# A lower bound from local energies: 6 electrons in 6 orbitals of cyanoacetylene

Cyanoacetylene (C₃HN, SMILES C#CC#N, with its heavy atoms numbered from the left). Bond lengths in Å: C1–C2 1.20; C2–C3 1.36; C3–N 1.15. We keep 6 electrons in 6 atom-centred combinations of RHF/6-31G orbitals, and freeze the other 20. They are 1 = sp(C2→C3), 2 = sp(C3→C2), 3 = p(C3), 4 = p(N), 5 = p(C1), 6 = p(C2). Only the Coulomb integrals (pp|qq) and the larger exchange integrals (pq|pq) are kept, and the mean field of the others is included in h. Off-diagonal elements of h that are smaller than 20 millihartree are dropped.

H = Σ h_pq E_pq + ½ Σ (pq|rs) (E_pq E_rs − δ_qr E_ps), where E_pq = a†_p↑ a_q↑ + a†_p↓ a_q↓. It is defined by these rounded integrals, in units of 5 millihartree, with h_pq = h_qp and (pq|rs) = (qp|rs) = (rs|pq). Any others are zero.
h11 = −526, h22 = −536, h33 = −475, h44 = −361, h55 = −324, h66 = −467, h12 = −124, h34 = −41, h35 = 6, h36 = −32, h46 = 8, h56 = −37
(11|11) = 174, (11|22) = 113, (11|33) = 83, (11|44) = 47, (11|55) = 63, (11|66) = 132, (22|22) = 177, (22|33) = 133, (22|44) = 66, (22|55) = 45, (22|66) = 84, (33|33) = 132, (33|44) = 76, (33|55) = 39, (33|66) = 67, (44|44) = 151, (44|55) = 27, (44|66) = 40, (55|55) = 127, (55|66) = 71, (66|66) = 132
(16|16) = 18, (23|23) = 18

Proved bounds are rounded outwards, and the gaps between them come from the printed numbers. Means, estimates and other approximate numbers below are rounded one at a time, so a list of them can miss its exact total in the last digit, and one that shows as zero may just be small. The bounds and gains that are used to compare choices come from unrounded coefficients, so a proof with rounded ones can differ from them. Choices that are combined are tuned again together, so their gains do not simply add.

The aim is to bound the lowest energy E with three up and three down electrons from below, using only a guess at the sizes of the ground state's amplitudes.

## A trial state

For an upper bound use a Gutzwiller state ψ. Start from the determinant with these molecular orbitals, given as unnormalized combinations of orbitals 1 to 6:
two electrons in each of (24, 25, 0, 0, 0, 0), (0, 0, 33, 50, −5, 5) and (0, 0, 9, −5, 50, 39)
Expand it in occupations of the original orbitals, and multiply each term by g_p for every doubly occupied p, with g = (0.9, 0.85, 0.95, 0.5, 0.5, 0.95).
Let z1 be the number of electrons in orbital 1 minus one, m1 its up electrons minus its down electrons, and so on. Summing exactly over the determinants of ψ gives, after rounding,
⟨z⟩ ≈ (−0.01, 0.01, −0.05, 0.07, −0.04, 0.02)
⟨z²⟩ ≈ (0.43, 0.43, 0.35, 0.33, 0.32, 0.35)
The off-diagonal elements of h contribute −403.773 to its energy and the rest of H −1551.117, both rounded up, so E ≤ −1954.89.

## One square for each pair of determinants

Choose any positive number u_I for each determinant I. If H connects I and J by the element t, take the vector v = u_J |I⟩ ± u_I |J⟩, with the sign of t. The nonnegative operator |t| v v†/(u_I u_J) has that same element, and has |t| u_J/u_I and |t| u_I/u_J on its diagonal. Subtracting one of these for every such pair leaves a diagonal operator, with the values
e_I = H_II − Σ_J |H_IJ| u_J/u_I, summed over J ≠ I.
So E is at least the lowest of these local energies, which is Barta's inequality. The off-diagonal elements of H are the h_pq, for an electron that moves between p and q, and the exchange integrals (pq|pq), for two opposite spins that change places or a pair that moves. Measure the local energies from −1639, the lowest H_II, and write a determinant by what each orbital holds.

Taking every u = 1 gives Gershgorin's bound.

The lowest local energies are those of these determinants, and of any with the same sum:
|↑↓↓↑↓↑⟩: 0 − 2·124 − 2·41 − 2·37 − 2·32 = −468
|↑↓↑↓↓↑⟩: 18 − 2·124 − 2·41 − 2·37 − 18 − 2·8 − 2·6 = −432
|↑↓↑↓↑↓⟩: 36 − 2·124 − 2·41 − 2·37 − 2·32 − 2·18 = −468
So E ≥ −1639 − 468 = −2107. The mean local energy, weighted by u², is about −174.31.
That mean is the energy of u itself when the signs are ignored, so no choice of u can give a bound above it.

## Improving the guess

Raising u for a determinant raises its own local energy and lowers its neighbours'. So u should grow where the local energy is lowest. Take u to be a product of factors g^f, like a Jastrow factor, where each f is a simple function of the occupations. These are the families to try:
- each orbital's charge: z1, z2, z3, z4, z5, z6
- Gutzwiller factors: z1², z2², z3², z4², z5², z6²
- spins across the strong hops: m1 m2, m3 m4
- charges across the strong hops: z1 z2, z3 z4
- both ends of a strong hop charged: z1² z2², z3² z4²
- other pairs of charges: z1 z3, z1 z6, z2 z3, z2 z6, z3 z6, z5 z6
- other coupled spins: m1 m6, m2 m3, m3 m5, m3 m6, m4 m6, m5 m6
A family is promising if it accounts for much of the variation in the local energy. So each round shows the share of its variance, weighted by u², that a least-squares fit gains from the family. But the bound depends only on the lowest local energies, so a family helps only if it tells those determinants from their neighbours. The last column is the lowest local energy with that family added, when all the g are tuned to make it highest (computed, not proved). We take the best by that column, for up to four rounds. After each choice we tune the g with a preference for values near 1, round them, and then adjust them in steps of 0.01 to raise the bound. That preference, as well as the rounding, can leave the bound below the value in the table.

## Round 1

| family | share of the variance | lowest local energy |
| --- | --- | --- |
| each orbital's charge | 1% | −468.0 |
| Gutzwiller factors | 18% | −422.9 |
| spins across the strong hops | 34% | −416.3 |
| charges across the strong hops | 32% | −431.2 |
| both ends of a strong hop charged | 3% | −426.5 |
| other pairs of charges | 23% | −439.4 |
| other coupled spins | 13% | −410.6 |

Take other coupled spins. Tuning, rounding and adjusting the g gives
u = 1.01^(m1 m6) · 0.87^(m3 m5) · 0.98^(m3 m6) · 1.21^(m4 m6) · 0.71^(m5 m6)

The lowest local energies are those of these determinants, and of any with the same sum, where the ratios are shown rounded:
|↑↓↓↑↓↑⟩: 0 − 248·0.9901 − 138·0.6544 − 82·0.9309 ≈ −412.19
|↑↓↓↑↑↓⟩: 18 − 248·1.0100 − 82·1.0742 − 74·0.7703 − 16·0.8854 − 18·0.7685 − 12·0.6303 ≈ −413.13
|↑↓↑↑↓↓⟩: 36 − 248·1.0100 − 64·1.4676 − 18·2.7894 − 16·1.6868 − 12·1.2008 − 18·0.7269 ≈ −413.10
So E ≥ −1639 − 413.13 = −2052.13. The mean local energy, weighted by u², is about −181.87.

## Round 2

| family | share of the variance | lowest local energy |
| --- | --- | --- |
| each orbital's charge | 1% | −410.4 |
| Gutzwiller factors | 16% | −399.7 |
| spins across the strong hops | 29% | −402.0 |
| charges across the strong hops | 30% | −404.8 |
| both ends of a strong hop charged | 3% | −403.2 |
| other pairs of charges | 30% | −395.6 |

Take other pairs of charges. Tuning, rounding and adjusting the g gives
u = 1.04^(m1 m6) · 0.82^(m3 m5) · 0.67^(m3 m6) · 0.83^(m4 m6) · 0.38^(m5 m6) · 1.14^(z1 z3) · 1.09^(z1 z6) · 1.05^(z2 z3) · 1.09^(z2 z6) · 0.94^(z3 z6) · 0.53^(z5 z6)

The lowest local energies are those of these determinants, and of any with the same sum, where the ratios are shown rounded:
|↑↓↑↓↑↓⟩: 36 − 248·1.04000 − 82·0.98443 − 74·0.73405 − 64·0.41388 − 18·0.66761 − 18·0.09409 ≈ −397.16
|020↑↓2⟩: 64 − 248·0.92105 − 32·2.31444 − 41·1.05584 − 37·1.13253 − 32·0.72149 − 36·0.57226 − 8·2.47368 − 6·1.63357 ≈ −396.96
|↑↓↑↓02⟩: 85 − 266·1.00000 − 37·1.42794 − 37·1.36231 − 41·1.06383 − 41·0.94000 − 32·0.66410 − 8·0.76062 − 6·0.56383 ≈ −397.12
So E ≥ −1639 − 397.17 = −2036.17. The mean local energy, weighted by u², is about −206.34.

## Round 3

| family | share of the variance | lowest local energy |
| --- | --- | --- |
| each orbital's charge | 1% | −395.3 |
| Gutzwiller factors | 21% | −344.6 |
| spins across the strong hops | 29% | −351.5 |
| charges across the strong hops | 12% | −356.4 |
| both ends of a strong hop charged | 0% | −355.0 |

Take Gutzwiller factors. Tuning, rounding and adjusting the g gives
u = 1.04^(m1 m6) · 0.79^(m3 m5) · 0.66^(m3 m6) · 0.88^(m4 m6) · 0.43^(m5 m6) · 1.34^(z1 z3) · 1.01^(z1 z6) · 1.24^(z2 z3) · 1.06^(z2 z6) · 0.92^(z3 z6) · 0.44^(z5 z6) · 0.94^(z1²) · 0.94^(z2²) · 1.08^(z3²) · 0.67^(z4²) · 0.68^(z5²) · 1.05^(z6²)

The lowest local energies are those of these determinants, and of any with the same sum, where the ratios are shown rounded:
|↑↓↓↑↑↓⟩: 18 − 248·0.91894 − 82·0.76219 − 74·0.76439 − 16·0.41947 − 18·0.32871 − 12·0.37799 ≈ −346.13
|↑↓↑↓↑↓⟩: 36 − 248·0.919 − 82·0.687 − 74·0.689 − 64·0.523 − 18·0.698 − 18·0.104 ≈ −347.14
|202200⟩: 196 − 248·0.99788 − 64·2.46326 − 16·3.21813 − 12·3.33497 − 18·2.16695 − 18·0.41952 ≈ −347.19
So E ≥ −1639 − 347.19 = −1986.19. The mean local energy, weighted by u², is about −227.30.

## Round 4

| family | share of the variance | lowest local energy |
| --- | --- | --- |
| each orbital's charge | 1% | −342.5 |
| spins across the strong hops | 39% | −338.7 |
| charges across the strong hops | 24% | −341.4 |
| both ends of a strong hop charged | 8% | −343.9 |

Take spins across the strong hops. Tuning, rounding and adjusting the g gives
u = 1.03^(m1 m6) · 1.03^(m2 m3) · 1.05^(m3 m5) · 0.95^(m3 m6) · 0.99^(m4 m6) · 0.76^(m5 m6) · 1.33^(z1 z3) · 1.06^(z1 z6) · 1.23^(z2 z3) · 1.12^(z2 z6) · 0.92^(z3 z6) · 0.46^(z5 z6) · 1.51^(z1²) · 1.51^(z2²) · 1.06^(z3²) · 0.89^(z4²) · 0.55^(z5²) · 0.78^(z6²) · 0.39^(m1 m2) · 0.79^(m3 m4)

The lowest local energies are those of these determinants, and of any with the same sum, where the ratios are shown rounded:
|↑↓↑↓↑↓⟩: 36 − 248·0.94339 − 82·0.70155 − 74·0.66719 − 64·0.52315 − 18·0.08090 − 18·0.07771 ≈ −341.20
|↑↑↓↓↑↓⟩: 36 − 18·12.86909 − 18·4.29319 − 74·0.81504 − 12·0.63850 ≈ −340.90
|200202⟩: 228 − 248·1.2848 − 82·1.3348 − 74·1.3715 − 64·0.6156 ≈ −340.97
So E ≥ −1639 − 341.2 = −1980.2. The mean local energy, weighted by u², is about −273.56.

## Where the slack is

The bound is about 25.31 below the upper bound. In ψ the squares account for 15.39 of that, and local energies above the lowest for 9.92. A perfect u would give about −1965.20 (computed, not proved), which is the lowest energy if every off-diagonal element of H is made negative. The rest of the way to E is the price of ignoring the signs, which can't all be favourable around every loop of moves.

## Result

So −1980.20 ≤ E ≤ −1954.89 is proved for this Hamiltonian. The window is 25.31 wide (about 127 millihartree). Diagonalizing in floating point gives E ≈ −1956.87, which isn't part of the proof.

# The same method for 6 electrons in 6 orbitals of cyanoacetylene with its C2–C3 bond stretched to 1.55 Å

Cyanoacetylene (C₃HN, SMILES C#CC#N, with its heavy atoms numbered from the left), with its C2–C3 bond stretched from 1.37 to 1.55 Å. Bond lengths in Å: C1–C2 1.20; C3–N 1.15. We keep 6 electrons in 6 atom-centred combinations of RHF/6-31G orbitals, and freeze the other 20. They are 1 = sp(C2→C3), 2 = sp(C3→C2), 3 = p(C3), 4 = p(N), 5 = p(C1), 6 = p(C2). Only the Coulomb integrals (pp|qq) and the larger exchange integrals (pq|pq) are kept, and the mean field of the others is included in h. Off-diagonal elements of h that are smaller than 20 millihartree are dropped.

H = Σ h_pq E_pq + ½ Σ (pq|rs) (E_pq E_rs − δ_qr E_ps), where E_pq = a†_p↑ a_q↑ + a†_p↓ a_q↓. It is defined by these rounded integrals, in units of 5 millihartree, with h_pq = h_qp and (pq|rs) = (qp|rs) = (rs|pq). Any others are zero.
h11 = −515, h22 = −524, h33 = −456, h44 = −354, h55 = −317, h66 = −448, h12 = −89, h34 = −40, h35 = 5, h36 = −24, h46 = 6, h56 = −37
(11|11) = 166, (11|22) = 102, (11|33) = 76, (11|44) = 44, (11|55) = 62, (11|66) = 128, (22|22) = 168, (22|33) = 128, (22|44) = 65, (22|55) = 42, (22|66) = 76, (33|33) = 130, (33|44) = 75, (33|55) = 37, (33|66) = 62, (44|44) = 151, (44|55) = 26, (44|66) = 38, (55|55) = 127, (55|66) = 71, (66|66) = 130
(16|16) = 17, (23|23) = 18

The aim is to bound the lowest energy E with three up and three down electrons from below, using only a guess at the sizes of the ground state's amplitudes.

## A trial state

For an upper bound use a Gutzwiller state ψ. Start from the determinant with these molecular orbitals, given as unnormalized combinations of orbitals 1 to 6:
two electrons in each of (19, 20, 0, 0, 0, 0), (0, 0, 13, 20, −1, 2) and (0, 0, 3, −1, 20, 15)
Expand it in occupations of the original orbitals, and multiply each term by g_p for every doubly occupied p, with g = (0.85, 0.8, 0.95, 0.45, 0.5, 0.95).
Summing exactly over the determinants of ψ gives, after rounding,
⟨z⟩ ≈ (−0.02, 0.02, −0.03, 0.04, −0.01, 0.00)
⟨z²⟩ ≈ (0.40, 0.40, 0.32, 0.30, 0.32, 0.34)
The off-diagonal elements of h contribute −324.26 to its energy and the rest of H −1533.25, both rounded up, so E ≤ −1857.51.

## One square for each pair of determinants

The off-diagonal elements of H are the h_pq, for an electron that moves between p and q, and the exchange integrals (pq|pq), for two opposite spins that change places or a pair that moves. Measure the local energies from −1617, the lowest H_II, and write a determinant by what each orbital holds.

Taking every u = 1 gives Gershgorin's bound.

The lowest local energies are those of these determinants, and of any with the same sum:
|↑↓↓↑↓↑⟩: 0 − 2·89 − 2·40 − 2·37 − 2·24 = −380
|↑↓↑↓↓↑⟩: 18 − 2·89 − 2·40 − 2·37 − 18 − 2·6 − 2·5 = −354
|↑↓↑↓↑↓⟩: 35 − 2·89 − 2·40 − 2·37 − 2·24 − 18 − 17 = −380
So E ≥ −1617 − 380 = −1997. The mean local energy, weighted by u², is about −118.00.

## Improving the guess

Take u to be a product of factors g^f, like a Jastrow factor, where each f is a simple function of the occupations. These are the families to try:
- each orbital's charge: z1, z2, z3, z4, z5, z6
- Gutzwiller factors: z1², z2², z3², z4², z5², z6²
- spins across the strong hops: m1 m2, m3 m4, m5 m6
- charges across the strong hops: z1 z2, z3 z4, z5 z6
- both ends of a strong hop charged: z1² z2², z3² z4², z5² z6²
- other pairs of charges: z1 z3, z1 z5, z1 z6, z2 z3, z2 z4, z2 z6
- other coupled spins: m1 m6, m2 m3, m3 m5, m3 m6, m4 m6
The last column is the lowest local energy with that family added, when all the g are tuned to make it highest (computed, not proved).

## Round 1

| family | share of the variance | lowest local energy |
| --- | --- | --- |
| each orbital's charge | 2% | −380.0 |
| Gutzwiller factors | 24% | −335.5 |
| spins across the strong hops | 32% | −327.8 |
| charges across the strong hops | 30% | −345.9 |
| both ends of a strong hop charged | 7% | −339.1 |
| other pairs of charges | 18% | −380.0 |
| other coupled spins | 2% | −364.8 |

Take spins across the strong hops. Tuning, rounding and adjusting the g gives
u = 0.98^(m1 m2) · 0.81^(m3 m4) · 0.78^(m5 m6)

The lowest local energies are those of these determinants, and of any with the same sum, where the ratios are shown rounded:
|↑↓↓↑↓↑⟩: 0 − 178·0.9800 − 80·0.8100 − 74·0.7800 − 48·0.6318 ≈ −327.29
|↑↓↑↓↑↓⟩: 35 − 178·0.980 − 80·0.810 − 74·0.780 − 48·0.632 − 18·0.630 − 17·0.584 ≈ −313.56
|020202⟩: 130 − 178·1.020408 − 80·1.234568 − 74·1.282051 − 83·1.000000 ≈ −328.27
So E ≥ −1617 − 328.27 = −1945.27. The mean local energy, weighted by u², is about −133.76.

## Round 2

| family | share of the variance | lowest local energy |
| --- | --- | --- |
| each orbital's charge | 1% | −319.8 |
| Gutzwiller factors | 11% | −321.8 |
| charges across the strong hops | 36% | −304.3 |
| both ends of a strong hop charged | 3% | −317.1 |
| other pairs of charges | 16% | −290.7 |
| other coupled spins | 1% | −317.1 |

Take other pairs of charges. Tuning, rounding and adjusting the g gives
u = 0.85^(m1 m2) · 0.75^(m3 m4) · 0.73^(m5 m6) · 1.46^(z1 z3) · 1.04^(z1 z5) · 1.42^(z1 z6) · 1.44^(z2 z3) · 1.07^(z2 z4) · 1.49^(z2 z6)

The lowest local energies are those of these determinants, and of any with the same sum, where the ratios are shown rounded:
|↑↓↓↑↓↑⟩: 0 − 178·0.8500 − 80·0.7500 − 74·0.7300 − 48·0.5475 ≈ −291.60
|↑↓↑↑↓↓⟩: 35 − 178·0.8500 − 70·1.8265 − 18·1.2844 − 17·1.3558 ≈ −290.32
|↑↓0202⟩: 118 − 80·1.3333 − 74·1.3699 − 89·1.0063 − 89·0.7180 − 48·1.0000 ≈ −291.50
So E ≥ −1617 − 291.6 = −1908.6. The mean local energy, weighted by u², is about −155.54.

## Round 3

| family | share of the variance | lowest local energy |
| --- | --- | --- |
| each orbital's charge | 1% | −286.6 |
| Gutzwiller factors | 10% | −288.9 |
| charges across the strong hops | 38% | −285.6 |
| both ends of a strong hop charged | 6% | −286.0 |
| other coupled spins | 2% | −281.4 |

Take other coupled spins. Tuning, rounding and adjusting the g gives
u = 0.84^(m1 m2) · 0.79^(m3 m4) · 0.78^(m5 m6) · 1.47^(z1 z3) · 1.04^(z1 z5) · 1.42^(z1 z6) · 1.44^(z2 z3) · 1.07^(z2 z4) · 1.48^(z2 z6) · 1.02^(m1 m6) · 1.02^(m2 m3) · 1.03^(m3 m5) · 0.98^(m3 m6) · 1.01^(m4 m6)

The lowest local energies are those of these determinants, and of any with the same sum, where the ratios are shown rounded:
|↑↓↓↑↑↓⟩: 17 − 178·0.84000 − 80·0.82217 − 74·0.84455 − 12·0.64776 − 17·0.45597 − 10·0.63494 ≈ −282.66
|↑↓↑↓↓↑⟩: 18 − 178·0.84000 − 80·0.85538 − 74·0.81176 − 18·0.48645 − 12·0.62261 − 10·0.66059 ≈ −282.85
|220↑↓0⟩: 62 − 35·4.7332 − 40·1.9207 − 37·2.0008 − 6·2.5181 − 5·2.5764 ≈ −282.51
So E ≥ −1617 − 282.86 = −1899.86. The mean local energy, weighted by u², is about −152.15.

## Round 4

| family | share of the variance | lowest local energy |
| --- | --- | --- |
| each orbital's charge | 1% | −277.3 |
| Gutzwiller factors | 9% | −277.0 |
| charges across the strong hops | 36% | −269.9 |
| both ends of a strong hop charged | 4% | −270.5 |

Take charges across the strong hops. Tuning, rounding and adjusting the g gives
u = 0.6^(m1 m2) · 0.63^(m3 m4) · 0.59^(m5 m6) · 1.27^(z1 z3) · 0.94^(z1 z5) · 1.11^(z1 z6) · 1.12^(z2 z3) · 0.96^(z2 z4) · 1.27^(z2 z6) · 1.03^(m1 m6) · 1.03^(m2 m3) · 0.92^(m3 m5) · 0.78^(m3 m6) · 0.88^(m4 m6) · 0.7^(z1 z2) · 0.81^(z3 z4) · 0.76^(z5 z6)

The lowest local energies are those of these determinants, and of any with the same sum, where the ratios are shown rounded:
|↑↓↑↑↓↓⟩: 35 − 178·0.90934 − 48·1.80238 − 12·1.90205 − 10·1.98851 − 18·0.46707 − 17·0.48725 ≈ −272.78
|220↑↓0⟩: 62 − 35·5.309 − 40·1.611 − 37·1.704 − 6·2.016 − 5·1.825 ≈ −272.52
|↑↓0202⟩: 118 − 89·1.0035 − 89·0.7321 − 40·1.3243 − 40·1.2483 − 37·1.3268 − 37·1.2506 − 24·0.8373 − 24·0.7439 ≈ −272.69
So E ≥ −1617 − 272.78 = −1889.78. The mean local energy, weighted by u², is about −204.88.

## Where the slack is

The bound is about 32.27 below the upper bound. In ψ the squares account for 14.54 of that, and local energies above the lowest for 17.72. Rounding accounts for the remaining 0.01. A perfect u would give about −1864.71 (computed, not proved), which is the lowest energy if every off-diagonal element of H is made negative. The rest of the way to E is the price of ignoring the signs, which can't all be favourable around every loop of moves.

## Result

So −1889.78 ≤ E ≤ −1857.51 is proved for this Hamiltonian. The window is 32.27 wide (about 161 millihartree). Diagonalizing in floating point gives E ≈ −1859.51, which isn't part of the proof.

# The same method for 6 electrons in 6 orbitals of cyanoacetylene with its C2–C3 bond stretched to 1.85 Å

Cyanoacetylene (C₃HN, SMILES C#CC#N, with its heavy atoms numbered from the left), with its C2–C3 bond stretched from 1.37 to 1.85 Å. Bond lengths in Å: C1–C2 1.20; C3–N 1.15. We keep 6 electrons in 6 atom-centred combinations of RHF/6-31G orbitals, and freeze the other 20. They are 1 = sp(C2→C3), 2 = sp(C3→C2), 3 = p(C3), 4 = p(N), 5 = p(C1), 6 = p(C2). Only the Coulomb integrals (pp|qq) and the larger exchange integrals (pq|pq) are kept, and the mean field of the others is included in h. Off-diagonal elements of h that are smaller than 20 millihartree are dropped.

H = Σ h_pq E_pq + ½ Σ (pq|rs) (E_pq E_rs − δ_qr E_ps), where E_pq = a†_p↑ a_q↑ + a†_p↓ a_q↓. It is defined by these rounded integrals, in units of 5 millihartree, with h_pq = h_qp and (pq|rs) = (qp|rs) = (rs|pq). Any others are zero.
h11 = −488, h22 = −499, h33 = −431, h44 = −345, h55 = −307, h66 = −421, h12 = −55, h34 = −40, h36 = −14, h46 = 4, h56 = −36
(11|11) = 154, (11|22) = 87, (11|33) = 66, (11|44) = 40, (11|55) = 61, (11|66) = 122, (22|22) = 155, (22|33) = 122, (22|44) = 64, (22|55) = 38, (22|66) = 66, (33|33) = 128, (33|44) = 75, (33|55) = 33, (33|66) = 54, (44|44) = 152, (44|55) = 24, (44|66) = 34, (55|55) = 127, (55|66) = 70, (66|66) = 129
(16|16) = 15, (23|23) = 17

The aim is to bound the lowest energy E with three up and three down electrons from below, using only a guess at the sizes of the ground state's amplitudes.

## A trial state

For an upper bound use a Gutzwiller state ψ. Start from the determinant with these molecular orbitals, given as unnormalized combinations of orbitals 1 to 6:
two electrons in each of (23, 25, 0, 0, 0, 0), (0, 0, 17, 25, −1, 1) and (0, 0, 4, −3, 50, 38)
Expand it in occupations of the original orbitals, and multiply each term by g_p for every doubly occupied p, with g = (0.75, 0.75, 0.9, 0.5, 0.5, 0.9).
Summing exactly over the determinants of ψ gives, after rounding,
⟨z⟩ ≈ (−0.06, 0.06, −0.05, 0.06, −0.01, 0.01)
⟨z²⟩ ≈ (0.36, 0.36, 0.32, 0.32, 0.31, 0.32)
The off-diagonal elements of h contribute −248.634 to its energy and the rest of H −1488.317, both rounded up, so E ≤ −1736.95.

## One square for each pair of determinants

The off-diagonal elements of H are the h_pq, for an electron that moves between p and q, and the exchange integrals (pq|pq), for two opposite spins that change places or a pair that moves. Measure the local energies from −1567, the lowest H_II, and write a determinant by what each orbital holds.

Taking every u = 1 gives Gershgorin's bound.

The lowest local energies are those of these determinants, and of any with the same sum:
|↑↓↓↑↓↑⟩: 0 − 2·55 − 2·40 − 2·36 − 2·14 = −290
|↑↓↑↓↓↑⟩: 17 − 2·55 − 2·40 − 2·36 − 17 − 2·4 = −270
|↑↓↑↓↑↓⟩: 32 − 2·55 − 2·40 − 2·36 − 2·14 − 17 − 15 = −290
So E ≥ −1567 − 290 = −1857. The mean local energy, weighted by u², is about −55.47.

## Improving the guess

Take u to be a product of factors g^f, like a Jastrow factor, where each f is a simple function of the occupations. These are the families to try:
- each orbital's charge: z1, z2, z3, z4, z5, z6
- Gutzwiller factors: z1², z2², z3², z4², z5², z6²
- spins across the strong hops: m1 m2, m3 m4, m5 m6
- charges across the strong hops: z1 z2, z3 z4, z5 z6
- both ends of a strong hop charged: z1² z2², z3² z4², z5² z6²
- other pairs of charges: z1 z3, z1 z5, z1 z6, z2 z3, z2 z4, z2 z6
- other coupled spins: m1 m6, m2 m3, m3 m6, m4 m6
The last column is the lowest local energy with that family added, when all the g are tuned to make it highest (computed, not proved).

## Round 1

| family | share of the variance | lowest local energy |
| --- | --- | --- |
| each orbital's charge | 6% | −290.0 |
| Gutzwiller factors | 29% | −245.5 |
| spins across the strong hops | 24% | −240.6 |
| charges across the strong hops | 25% | −258.4 |
| both ends of a strong hop charged | 9% | −249.4 |
| other pairs of charges | 15% | −290.0 |
| other coupled spins | 1% | −279.8 |

Take spins across the strong hops. Tuning, rounding and adjusting the g gives
u = 0.91^(m1 m2) · 0.81^(m3 m4) · 0.8^(m5 m6)

The lowest local energies are those of these determinants, and of any with the same sum, where the ratios are shown rounded:
|↑↓↓↑↓↑⟩: 0 − 110·0.910 − 80·0.810 − 72·0.800 − 28·0.648 ≈ −240.64
|↑↓↑↓↑↓⟩: 32 − 110·0.91 − 80·0.81 − 72·0.80 − 28·0.65 − 17·0.54 − 15·0.53 ≈ −225.83
|020202⟩: 129 − 110·1.09890 − 80·1.23457 − 72·1.25000 − 60·1.00000 ≈ −240.64
So E ≥ −1567 − 240.65 = −1807.65. The mean local energy, weighted by u², is about −72.98.

## Round 2

| family | share of the variance | lowest local energy |
| --- | --- | --- |
| each orbital's charge | 5% | −233.1 |
| Gutzwiller factors | 12% | −233.8 |
| charges across the strong hops | 32% | −219.8 |
| both ends of a strong hop charged | 3% | −229.3 |
| other pairs of charges | 13% | −208.0 |
| other coupled spins | 1% | −230.6 |

Take other pairs of charges. Tuning, rounding and adjusting the g gives
u = 0.78^(m1 m2) · 0.72^(m3 m4) · 0.71^(m5 m6) · 1.29^(z1 z3) · 1.03^(z1 z5) · 1.22^(z1 z6) · 1.29^(z2 z3) · 1.13^(z2 z4) · 1.32^(z2 z6)

The lowest local energies are those of these determinants, and of any with the same sum, where the ratios are shown rounded:
|↑↓↓↑↓↑⟩: 0 − 110·0.7800 − 80·0.7200 − 72·0.7100 − 28·0.5112 ≈ −208.83
|2↑02↓0⟩: 71 − 80·1.7917 − 55·1.0444 − 36·1.1845 − 15·1.6641 − 4·1.7183 − 4·0.8662 ≈ −207.72
|020202⟩: 129 − 110·1.0181 − 80·1.2291 − 72·1.2638 − 28·0.9242 − 15·0.3251 − 17·0.2701 ≈ −207.66
So E ≥ −1567 − 208.84 = −1775.84. The mean local energy, weighted by u², is about −94.04.

## Round 3

| family | share of the variance | lowest local energy |
| --- | --- | --- |
| each orbital's charge | 4% | −203.9 |
| Gutzwiller factors | 6% | −204.5 |
| charges across the strong hops | 37% | −199.5 |
| both ends of a strong hop charged | 1% | −200.4 |
| other coupled spins | 1% | −197.4 |

Take other coupled spins. Tuning, rounding and adjusting the g gives
u = 0.76^(m1 m2) · 0.75^(m3 m4) · 0.76^(m5 m6) · 1.28^(z1 z3) · 1.04^(z1 z5) · 1.2^(z1 z6) · 1.28^(z2 z3) · 1.13^(z2 z4) · 1.3^(z2 z6) · 1.03^(m1 m6) · 1.04^(m2 m3) · 1.13^(m3 m6) · 1.19^(m4 m6)

The lowest local energies are those of these determinants, and of any with the same sum, where the ratios are shown rounded:
|↑↓↓↑↑↓⟩: 15 − 110·0.7527 − 80·0.7594 − 72·0.8244 − 15·0.3700 − 8·0.6183 ≈ −198.40
|↑↓↑↓↑↓⟩: 32 − 110·0.814 − 80·0.741 − 72·0.743 − 28·0.580 − 17·0.415 − 15·0.301 ≈ −198.13
|02↑↓↓↑⟩: 73 − 55·1.32856 − 55·1.30314 − 40·0.89250 − 36·0.90173 − 40·0.69896 − 36·0.71037 − 4·0.62612 − 4·0.57548 ≈ −198.24
So E ≥ −1567 − 198.41 = −1765.41. The mean local energy, weighted by u², is about −91.73.

## Round 4

| family | share of the variance | lowest local energy |
| --- | --- | --- |
| each orbital's charge | 4% | −193.1 |
| Gutzwiller factors | 6% | −193.8 |
| charges across the strong hops | 36% | −189.5 |
| both ends of a strong hop charged | 1% | −190.7 |

Take charges across the strong hops. Tuning, rounding and adjusting the g gives
u = 0.71^(m1 m2) · 0.6^(m3 m4) · 0.49^(m5 m6) · 1.24^(z1 z3) · 0.95^(z1 z5) · 1.08^(z1 z6) · 1.14^(z2 z3) · 1.03^(z2 z4) · 1.27^(z2 z6) · 1.04^(m1 m6) · 1.05^(m2 m3) · 0.84^(m3 m6) · 0.86^(m4 m6) · 0.92^(z1 z2) · 0.81^(z3 z4) · 0.67^(z5 z6)

The lowest local energies are those of these determinants, and of any with the same sum, where the ratios are shown rounded:
|↑↑↑↓↓↓⟩: 15 − 15·7.882 − 80·0.689 − 28·1.185 ≈ −191.53
|↑↓↑↓↓↑⟩: 17 − 110·0.7792 − 80·0.7963 − 72·0.7200 − 17·0.2572 − 8·0.2894 ≈ −190.94
|022020⟩: 241 − 110·1.62176 − 80·1.51247 − 72·1.52750 − 28·0.82638 ≈ −191.51
So E ≥ −1567 − 191.53 = −1758.53. The mean local energy, weighted by u², is about −130.81.

## Where the slack is

The bound is about 21.58 below the upper bound. In ψ the squares account for 7.97 of that, and local energies above the lowest for 13.60. Rounding accounts for the remaining 0.01. A perfect u would give about −1739.89 (computed, not proved), which is the lowest energy if every off-diagonal element of H is made negative. The rest of the way to E is the price of ignoring the signs, which can't all be favourable around every loop of moves.

## Result

So −1758.53 ≤ E ≤ −1736.95 is proved for this Hamiltonian. The window is 21.58 wide (about 108 millihartree). Diagonalizing in floating point gives E ≈ −1739.02, which isn't part of the proof.